Order of two Bloch levels at k = (0, 1/2) in an oblique lattice with plane group p2

A particle in the infinite continuum has H = −∇² + V, with

V = −0.2 C₁ + 0.2 C₂
C₁ = cos(x − y)
C₂ = cos(2x − y)

The coordinates are the phases bᵢ·r of the cell's reciprocal basis, so ∇² = ∂x² + 0.5∂x∂y + 1.25∂y², with energies in units of ħ²b₁²/2m. Reciprocal vectors G = (h, j) have integer entries, and |G|² = h² + 0.5hj + 1.25j².

At Bloch vector k = (0, 1/2), sector A is odd under (x, y) → (−x, −y). Sector B is even under (−x, −y). Bound their lowest levels, E_A and E_B, and Δ = E_B − E_A.

Bounds are rounded outwards (lower ones down, upper ones up). Percentages, and bounds on Δ for this V, come from the printed numbers.

Term by term, V ≥ v = −(0.2×1 + 0.2×1) = −0.4.

Sector A has symmetrized waves of kinetic energy 0.3125, 1.0625, 1.5625, …, of which six are needed.

function | kinetic energy t | mean square
f₁ = sin(y/2) | 0.3125 | 1/2
f₂ = sin(x − y/2) | 1.0625 | 1/2
f₃ = sin(x − 3y/2) | 3.0625 | 1/2
f₄ = sin(2x − y/2) | 3.8125 | 1/2
f₅ = sin(2x − 3y/2) | 5.3125 | 1/2
f₆ = sin(3x − 3y/2) | 9.5625 | 1/2

C₁f₁ = (1/2) f₂ − (1/2) f₃
C₂f₁ = (1/2) f₄ − (1/2) f₅
Vf₁ = −0.1 f₂ + 0.1 f₃ + 0.1 f₄ − 0.1 f₅
C₁f₂ = (1/2) f₁ + (1/2) f₅
C₂f₂ = −(1/2) f₂ + (1/2) f₆
Vf₂ = −0.1 f₁ − 0.1 f₂ − 0.1 f₅ + 0.1 f₆

So f₁ has energy θ = 0.3125, and squared couplings (after normalization) w₂ = 0.1² = 0.01, w₃ = 0.1² = 0.01, w₄ = 0.1² = 0.01 and w₅ = 0.1² = 0.01. Orthogonal to f₁ and f₂, H ≥ t + v ≥ 1.5625 − 0.4 = 1.1625. So E = 0.2873 is a lower bound if the Schur complement of H − E on f₁ and f₂ is nonnegative. Each other function lowers that by at most the product of its couplings over t + v − E, which leaves 1/2 × [[a, b], [b, c]], with
a = 0.0252 − 0.01/2.3752 − 0.01/3.1252 − 0.01/4.6252 ≥ 0.01562
c = 0.6752 − 0.01/4.6252 − 0.01/8.8752 ≥ 0.67191
|b| = |−0.1 − 0.01/4.6252| ≤ 0.10217
As a > 0 and ac ≥ b², E_A ≥ 0.2873. From above, f₁ + u f₂ has energy (0.3125 − 0.2 u + 0.9625 u²)/(1 + u²), and u = 0.15 gives E_A ≤ 0.2975.

Sector B starts at t = 0.3125, 1.0625, 1.5625, …, of which six are needed.

function | t | mean square
g₁ = cos(y/2) | 0.3125 | 1/2
g₂ = cos(x − y/2) | 1.0625 | 1/2
g₃ = cos(x − 3y/2) | 3.0625 | 1/2
g₄ = cos(2x − y/2) | 3.8125 | 1/2
g₅ = cos(2x − 3y/2) | 5.3125 | 1/2
g₆ = cos(3x − 3y/2) | 9.5625 | 1/2

C₁g₁ = (1/2) g₂ + (1/2) g₃
C₂g₁ = (1/2) g₄ + (1/2) g₅
Vg₁ = −0.1 g₂ − 0.1 g₃ + 0.1 g₄ + 0.1 g₅
C₁g₂ = (1/2) g₁ + (1/2) g₅
C₂g₂ = (1/2) g₂ + (1/2) g₆
Vg₂ = −0.1 g₁ + 0.1 g₂ − 0.1 g₅ + 0.1 g₆

Here θ = 0.3125, and w₂ = 0.1² = 0.01, w₃ = 0.1² = 0.01, w₄ = 0.1² = 0.01 and w₅ = 0.1² = 0.01. Keeping g₁ and g₂, with E = 0.2918 below 1.5625 − 0.4:
a = 0.0207 − 0.01/2.3707 − 0.01/3.1207 − 0.01/4.6207 ≥ 0.01111
c = 0.8707 − 0.01/4.6207 − 0.01/8.8707 ≥ 0.8674
|b| = |−0.1 + 0.01/4.6207| ≤ 0.09784
As a > 0 and ac ≥ b², E_B ≥ 0.2918. From above, g₁ + u g₂ has energy (0.3125 − 0.2 u + 1.1625 u²)/(1 + u²), and u = 0.12 gives E_B ≤ 0.3010.

So far −0.0057 ≤ Δ ≤ 0.0137, which leaves the order open. Now let P project on a sector's n functions of least kinetic energy, listed above or not. Ritz's upper bound ignores the rest. Schur's lower bound keeps the couplings to them, but lowers V to −0.4 among them. Aronszajn's lowers W = V + 0.4 ≥ 0 to WP(PWP)⁻¹PW, and also bounds the second level, which Temple's inequality needs.

sector | n | Ritz (upper) | Schur | Aronszajn | Temple | (upper − best lower)/splitting | time
A | 1 | 0.313 | 0.277 | 0.279 | 0.211 | 771% | 4 ms
A | 3 | 0.2975 | 0.2873 | 0.2877 | 0.2491 | 222% | 3 ms
A | 7 | 0.2912 | 0.2882 | 0.2883 | 0.2717 | 66% | 3 ms
A | 17 | 0.2885181 | 0.2885143 | 0.2885144 | 0.2884477 | 0.084% | 4 ms
A | 38 | 0.28851450 | 0.28851449 | 0.28851449 | 0.28851442 | 0.00023% | 6 ms
B | 1 | 0.313 | 0.277 | 0.279 | 0.211 | 771% | 4 ms
B | 3 | 0.3009 | 0.2918 | 0.2921 | 0.2691 | 200% | 3 ms
B | 7 | 0.2945 | 0.2927 | 0.2928 | 0.2854 | 39% | 4 ms
B | 17 | 0.2929281 | 0.2929250 | 0.2929250 | 0.2928831 | 0.070% | 3 ms
B | 38 | 0.29292513 | 0.29292511 | 0.29292511 | 0.29292508 | 0.00045% | 6 ms

Hence 0.00441061 ≤ Δ ≤ 0.00441064, and A is lower. Among all the levels at this k (uncertified), E_A is band 1 and E_B is band 2.

First-order perturbation theory gives Δ = 0, missing the splitting. Second order gives 0.3125 − 0.01/0.75 − 0.01/2.75 − 0.01/3.5 − 0.01/5 ≈ 0.29067 for A, which is provably too high, by about 49% of |Δ|. For B it gives 0.3125 − 0.01/0.75 − 0.01/2.75 − 0.01/3.5 − 0.01/5 ≈ 0.29067, which is provably too low, by about 51% of |Δ|.

With λV in place of V, second order predicts Δ ≈ 0 at every λ.

λ | certified Δ
−1 | [−0.00442, −0.00441]
0.25 | [0.000072, 0.000073]
0.5 | [0.000571, 0.000572]
1 | [0.00441, 0.00442]
2 | [0.0307, 0.0308]
4 | [0.157, 0.158]